Sum-rule bounds on the π polarizability of acrolein

Acrolein, C₃H₄O, is the planar all-trans zigzag CH₂–CH–CH–O, numbered 1 to 4 in that order. Its chain bonds lie in the yz plane at ±30° to +y, with the even atoms towards +z, and all its angles are 120°. It has C1–C2 = 1.34, C2–C3 = 1.48, C3–O4 = 1.22 and C–H = 1.09 Å. Ĥ is the Coulomb Hamiltonian of 4 π electrons (26 more are frozen) in 4 orbitals: π₁² π₂² of Hartree–Fock (RHF) in cc-pVDZ, and the 2 virtual π combinations closest to the STO-3G space. Its rounded integrals define a finite-basis problem, not the continuum one. Energies are in Eh, with totals counted from E(RHF) = −190.776 Eh. The Fock levels are π₁ −0.534 (50% on O4), π₂ −0.393 (43% on C1), π₃ 0.175 (34% on C1) and π₄ 0.351 (37% on C2). Percentages are uncertified weights of orbitals on atoms and, below, of vectors in excitations i → a of the RHF determinant (only the largest are listed).

ψ is the lowest of 20 ¹A′ states (in Cs). An excited state n, at ω above it, has strength s = |⟨n|Y|ψ⟩|², where Y sums the electrons' coordinates. Bound α_yy = 2Σs/ω, and likewise α_zz, in atomic units, from the sums m_k = Σsωᵏ, which are expectation values in ψ, and a sharp floor under ω. Bounds are rounded outwards. Widths are taken from the printed bounds; other table entries, intermediate steps and diagnostics use unrounded values.

Y takes ψ into 19 excited ¹A′ states, as 82% π₂ → π₃, 7.9% π₁ → π₃ and 4.0% π₁ → π₄. The lowest (21% π₁ → π₃) has ω ≥ Δ = 0.374. Both ψ and Δ come from an untimed diagonalization, and are then verified. The sums are m₀ = 3.50190, m₁ = 1.50169, m₂ = 0.659338 and m₃ = 0.301143. Putting every ω at Δ gives Unsöld's α_yy ≤ 2m₀/Δ = 7.0038/0.374 ≈ 18.8. The mean is a₁ = m₁/m₀ = 0.42882, so by convexity α_yy ≥ 7.0038/0.42882 ≈ 16.33. With the variance b₁² = m₂/m₀ − a₁² ≈ 0.00439, the worst case is a 2×2 matrix with elements a₁, b₁ and a* that has one level at Δ. That needs a* = 0.374 + 0.00439/(0.42882 − 0.374) ≈ 0.4541, so α_yy ≤ 7.0038/(0.42882 − 0.00439/0.4541) ≈ 16.71. From m₃ the true element is a₂ ≈ 0.7680, and 7.0038/(0.42882 − 0.00439/0.7680) ≈ 16.553 is a lower bound again. In general the sums through m_2k fix k Lanczos steps, and α_yy = 2m₀/(a₁ − b₁²/(a₂ − b₂²/…)). As the derivatives of 1/ω alternate in sign, this is too low when cut off after a_k (Gauss), and too high when closed by the a* that puts a pole at Δ (Radau):
k | a_k | b_k | a* | α_yy ≥ | ≤ | width/middle
1 | 0.4288 | 0.06627 | 0.4541 | 16.33 | 16.71 | 2.3%
2 | 0.7680 | 0.2483 | 0.5704 | 16.553 | 16.591 | 0.23%
3 | 1.033 | 0.2981 | 0.5662 | 16.5722 | 16.5761 | 0.024%

The 3 steps take 0.4 ms. At k = 2, Gauss puts the rounded strengths 3.382 at 0.416 and 0.120 at 0.780, and Radau 1.260 at 0.374, 2.202 at 0.451 and 0.040 at 0.942. The uncertified spectrum's main lines are 0.189 at 0.375 (21% π₁ → π₃), 3.04 at 0.414 (77% π₂ → π₃) and 0.231 at 0.598 (38% π₁ → π₄). Radau's pole at Δ gives 41% of its bound, but the real level only 6.1% of α_yy. The upper side has 43% of the unrounded slack. The oscillator strengths sum to 2m₁ = 3.00, against 4 active electrons.

Z takes ψ into 19 excited ¹A′ states, as 43% π₁ → π₄, 24% π₂ → π₃ and 20% π₂ → π₄. The lowest (21% π₁ → π₃) has ω ≥ Δ = 0.374. Here m₀ = 0.9506, so α_zz ≤ 1.901/0.374 ≈ 5.09, and then:
k | a_k | b_k | a* | α_zz ≥ | ≤ | width/middle
1 | 0.5499 | 0.1110 | 0.4440 | 3.45 | 3.65 | 5.6%
2 | 0.6242 | 0.2390 | 0.6909 | 3.585 | 3.607 | 0.61%
3 | 1.030 | 0.3027 | 0.6440 | 3.5988 | 3.6012 | 0.067%

By each table's last row, the difference α_yy − α_zz lies in [12.9710, 12.9773], and its sign is settled at k = 1. At a frequency ν < 0.374, 2/ω becomes 1/(ω − ν) + 1/(ω + ν). At k = 3, the ν² coefficient of α_yy lies in [95.07, 95.39], and α_yy(ν) in:
ν | k = 1 | k = 2 | k = 3
0.11 | [17.48, 18.04] | [17.778, 17.848] | [17.8100, 17.8190]
0.22 | [22.1, 23.9] | [22.87, 23.22] | [22.988, 23.055]
0.34 | [43.9, 74.2] | [49.1, 61.6] | [50.7, 55.3]

Changing C2–C3 from 1.48 Å, with new orbitals:
C2–C3 | Δ | m₀ | a₁ | b₁ | α_yy at k = 1 | at k = 3
1.30 Å | 0.350 | 3.919 | 0.3996 | 0.0600 | [19.61, 20.05] | [19.8488, 19.8524]
1.60 Å | 0.390 | 3.275 | 0.4470 | 0.0665 | [14.65, 14.97] | [14.8657, 14.8691]
1.80 Å | 0.415 | 2.997 | 0.4711 | 0.0622 | [12.72, 12.95] | [12.8785, 12.8806]

So α_yy falls at each step from 1.30 Å to 1.80 Å.